Weighted clusters for the spin-1 bilinear-biquadratic model on the line graph of the hyperhoneycomb lattice, J = (−1, −1), b = 1.5

Spins 1 sit on the infinite line graph of the hyperhoneycomb lattice (a site on each of its bonds, with two sites joined if those bonds meet). Its 3D cell has six sites (A1 to A4, B1, B2), and B2(0,−1,0) is B2 shifted by (0,−1,0) cells. Each cell's twelve bonds form two symmetry classes:
class 1, J₁ = −1: A1–B1, A1–B2, A2–B1, A2–B2(0,−1,0), A3–B1, A3–B2(1,0,−1), A4–B1, A4–B2(0,0,−1) (making a connected net)
class 2, J₂ = −1: A1–A2, A1–A2(0,1,0), A3–A4, A3–A4(1,0,0) (making chains)
H = Σ J [Sᵢ·Sⱼ + b (Sᵢ·Sⱼ)²] counts each bond once, with b = 1.5 and ħ = 1. Bound the ground-state energy per site, e.

Bounds are rounded outwards (lower ones down, upper ones up), and a tiny safety margin can shift even round values. Gaps and percentages come from the printed numbers.

Let c₁, c₂ be the means of ⟨S·S⟩ over each class and q₁, q₂ those of ⟨(S·S)²⟩ over each class. Then e = −(4/3)c₁ − (2/3)c₂ − 2q₁ − q₂. One bond has S·S = −2, −1, 1 at total spin 0, 1, 2, with levels −4, −0.5, −2.5. Term by term, e ≥ −2 × 4 = −8.0000.

Any state bounds e from above. These repeat a unit along the given cell vectors, perhaps with commuting or disjoint gates on top, so that interval arithmetic can evaluate them on the infinite lattice.
optimized unit | repeated by | e ≤
six unentangled spins | (1,0,0) (0,1,0) (0,0,1) | −6 + 10⁻⁶
two 9-site clusters | (1,2,0) (1,−1,0) (0,1,−1) | −6.1055
two 9-site clusters joined by four 3-site gates | (1,2,0) (1,−1,0) (0,1,−1) | −6.1523

For Anderson's cluster bound, spread one cell's total couplings, −8 for c₁, −4 for c₂, −12 for q₁ and −6 for q₂, over the matching terms in a cluster, to make an operator W. Averaged over its symmetry copies, ⟨W⟩ = 6e in the ground state, so e ≥ λ/6 for its lowest eigenvalue λ. The weights can be tuned, and other terms added with weights that cancel over equivalent places, since neither changes that average. These are six of 43 clusters tried with tuned weights, each the best trade-off of bound and simplicity in its size range, except III, picked as a weaker contrast:
I, a triangle: A1, A2, B1
II, A1 with its four neighbours: A1, B1, B2, A2, A2(0,1,0)
III, B1 with its four neighbours: B1, A1, A2, A3, A4
IV, B1 with its four neighbours and two further sites: B1, A1, A2, A3, A4, A2(0,1,0), B2
V, B1 with its four neighbours and three further sites: B1, A1, A2, A3, A4, A2(0,1,0), B2, A1(0,−1,0)
VI, B1 with its four neighbours and five further sites: B1, A1, A2, A3, A4, A2(0,1,0), B2, A1(0,−1,0), A3(−1,0,0), A4(1,0,0)

The table has certified lower bounds on e, with the number of free weights in brackets. The gap is from a row's best bound to the best trial state's energy, relative to 2.1523, that state's depth below the infinite-temperature energy −4.
cluster | sites | bonds by class | equal weights | tuned weights | added pair terms | added four-site terms | gap | seconds
I | 3 | 2+1 | −6.6667 | none free | none free | not run | 24% | <0.1
II | 5 | 4+2 | −6.5048 | −6.4499 (2) | none free | none free | 14% | 0.1
III | 5 | 4+2 | −6.5048 | none free | none free | none free | 16% | <0.1
IV | 7 | 6+3 | −6.4431 | −6.3452 (12) | −6.3433 (16) | −6.3433 (27) | 8.9% | 1
V | 8 | 6+4 | −6.4510 | −6.3382 (14) | −6.3241 (24) | −6.3224 (60) | 7.9% | 27
VI | 10 | 6+6 | −6.3938 | −6.3030 (16) | −6.2833 (38) | not run | 6.1% | 70
On VI, tuned weights close 38% of the gap from −6.3938 and added pair terms 8.2%.

Number the sites of V from 1 to 8. Each row's terms share its weight evenly.
for | terms | equal weight | mean in a ground state of that W | tuned weight
c₁ | 1–2 | −4/3 | −0.383 | −6.4
c₁ | 1–3 | −4/3 | −0.341 | 1.8
c₁ | 1–4, 1–5 | −8/3 | −0.438 | −3.2
c₁ | 2–7 | −4/3 | −0.423 | −1.1
c₁ | 6–7 | −4/3 | −1.083 | 0.9
c₂ | 2–3 | −1 | −0.303 | −0.2
c₂ | 2–6 | −1 | −0.341 | −1
c₂ | 3–8 | −1 | −0.923 | −3.8
c₂ | 4–5 | −1 | −0.897 | 1
q₁ | 1–2 | −2 | 2.323 | −7.6
q₁ | 1–3 | −2 | 2.275 | 1
q₁ | 1–4, 1–5 | −4 | 2.418 | −4.3
q₁ | 2–7 | −2 | 2.375 | −2
q₁ | 6–7 | −2 | 3.083 | 0.9
q₂ | 2–3 | −1.5 | 2.233 | −1.4
q₂ | 2–6 | −1.5 | 2.302 | −1.8
q₂ | 3–8 | −1.5 | 2.920 | −3.8
q₂ | 4–5 | −1.5 | 2.897 | 1
Equal weights let q₁ be 2.275 on 1–3 but 3.083 on the equivalent 6–7. Tuning gives these two terms the weights 1.0 and 0.90, and both means become 2.356 in a mixture of the tuned W's lowest states. For total Sᶻ = 0, 1, 2, 3, 4, W's lowest levels are −38.0451, −38.0442, −38.0323, −37.8078, −37.3159, and no other sector goes below the least of them. With these rounded weights, interval Cholesky factorization proves W ≥ −38.0451, so e ≥ −6.3409. The table's −6.3382 comes from a separate certificate, with the weights tuned to seven decimals.

The best lower bound is the table's entry for VI with added pair terms, whose certificate isn't printed. So −6.2833 ≤ e ≤ −6.1523, which is 0.1523 to 0.2833 below the unentangled state's −6. Diagonalizing 12 sites with periods (1,1,0) (1,0,−1) (1,−1,0) gives an uncertified −6.2663.
uncertified mean | optimum of cluster VI | best trial state | difference × coefficient in e
c₁ | −0.3318 | −0.2699 | −0.0825
c₂ | −0.3809 | −0.2699 | −0.0740
q₁ | 2.3108 | 2.2307 | 0.1602
q₂ | 2.3579 | 2.2307 | 0.1272
The last column adds up to 0.1309, which differs from cluster VI's gap of 0.1310 owing to rounding.

Retuning cluster V, without added terms, at other values of b gives these bounds, beside its uncertified means:
b | e ≥ | c₁ | c₂ | q₁ | q₂
0 | −2.0001 | 1.00 | 1.00 | 1.00 | 1.00
0.5 | −3.0001 | 1.00 | 1.00 | 1.00 | 1.00
1 | −4.0001 | 0.24 | 0.24 | 1.76 | 1.76
2 | −8.7236 | −0.41 | −0.47 | 2.38 | 2.43
2.5 | −11.1249 | −0.43 | −0.49 | 2.39 | 2.44
3.5 | −15.9449 | −0.45 | −0.51 | 2.39 | 2.45
Used as a trial state at another b, the original ground state has energy e + (−(4/3)q₁ − (2/3)q₂)(b − 1.5), which can't be below that row's bound. Since e ≤ −6.1523, b = 3.5 gives (4/3)q₁ + (2/3)q₂ ≤ (−15.9449 + 6.1523)/(−2) ≤ 4.897 and b = 1 gives (4/3)q₁ + (2/3)q₂ ≥ (−4.0001 + 6.1523)/0.5 ≥ 4.304.